Temple and Schur bounds for Fe₄ as a sulfide-bridged cubane

All 4 sites are Fe²⁺ (s = 2). H = Σ J Sᵢ·Sⱼ over 6 bonds (model values, cm⁻¹):
J = 150 on 1–3
J = 120 on 1–4
J = 100 on 2–3, 2–4
J = 50 on 1–2, 3–4
Bound E(S), the lowest energy of total spin S, and find the ground state's spin.

Bounds are rounded outwards (lower ones down, upper ones up), and the squared elements w and the terms of Schur's sum are rounded up. Errors and differences come from the printed numbers.

With S(…) summing spins, H is H₀ = 50 S₁·S₂ + 50 S₃·S₄ + 100 S(1,2)·S(3,4) plus V = 50 S₁·S₃ + 20 S₁·S₄. If S(1,2) and S(3,4) have spins a and b, H₀ has Kambe's levels ε = −25 a(a+1) − 25 b(b+1) + 50 S(S+1) − 600. Piece by piece,
  20 S₁·S(3,4) ≥ −20×2×(4 + 1) = −200
  30 S₁·S₃ ≥ −30×2×(2 + 1) = −180
Pairs in several pieces get their full J: 30 + 20 = 50 on 1–3. So V ≥ −200 − 180 = −380.

By Weyl, a sector's nth level is at least its nth ε − 380; ρ is this bound for n = 2. Its first Kambe state has ⟨H⟩ = η ≥ E, where each bond of V adds J × projection factors × the dot product of the groups it joins. V's squared elements w to other states follow from 6j symbols, and only nonzero ones are listed. Temple gives E ≥ η − Σw/(ρ − η) if η < ρ. The Schur complement gives E ≥ L if L < ρ and Σ w/(ε − 380 − L) ≤ η − L.

S = 0, 5 multiplets: (a, b) = (4, 4) at ε = −1600, (3, 3) at −1200, (2, 2) at −900, (1, 1) at −700, …
  η = −1600 + 50×(1/2)×(1/2)×(−20) + 20×(1/2)×(1/2)×(−20) = −1950, and ρ = −1580.
  To (3, 3) at −1200: w = (50 − 20)²×9/7 < 1158
  Temple: E ≥ −1950 − 1158/370 ≥ −1953.13.
  Schur: L = −1953.11 works, as 1158/373.11 ≤ 3.104 ≤ 3.11.

S = 1, 12 multiplets: (a, b) = (4, 4) at ε = −1500, (3, 4) at −1300, (4, 3) at −1300, (3, 3) at −1100, …
  η = −1500 + 50×(1/2)×(1/2)×(−19) + 20×(1/2)×(1/2)×(−19) = −1832.5, and ρ = −1680.
  To (3, 4) at −1300: w = (50 + 20)²×5/16 < 1531.3
  To (4, 3) at −1300: w = (50 − 20)²×5/16 = 281.25
  To (3, 3) at −1100: w = (50 − 20)²×135/112 < 1084.9
  Temple: E ≥ −1832.5 − 2897.45/152.5 ≥ −1851.50.
  Schur: L = −1846.36 works, as 1531.3/166.36 + 281.25/166.36 + 1084.9/366.36 ≤ 9.2048 + 1.6907 + 2.9613 = 13.8568 ≤ 13.86.

Diagonalization certifies −1952.14996 ≤ E(0) ≤ −1952.14995. Errors from that upper end, relative to η − E ≈ −1950 + 1952.14995 = 2.14995, with Schur and Ritz keeping the lowest Kambe states exactly:
  Weyl: ≥ −1980 (1295%)
  Temple: ≥ −1953.13 (46%)
  1 state: ≥ −1953.11 (45%), ≤ −1950 (100%)
  2 states: ≥ −1952.1563 (0.30%), ≤ −1952.134 (0.74%)
  3 states: ≥ −1952.14999 (<0.01%), ≤ −1952.14986 (<0.01%)
Second-order perturbation theory, −1950 − 1158/400 ≈ −1952.90, is too low by 35% of η − E.

For other spins Weyl gives E(2) ≥ −1680 from (4, 4), E(3) ≥ −1380 from (4, 4), E(4) ≥ −980 from (4, 4), and no less for the rest. So S = 0 is lowest, by between −1846.36 + 1952.14995 = 105.78995 and −1832.5 + 1952.14996 = 119.64996 cm⁻¹.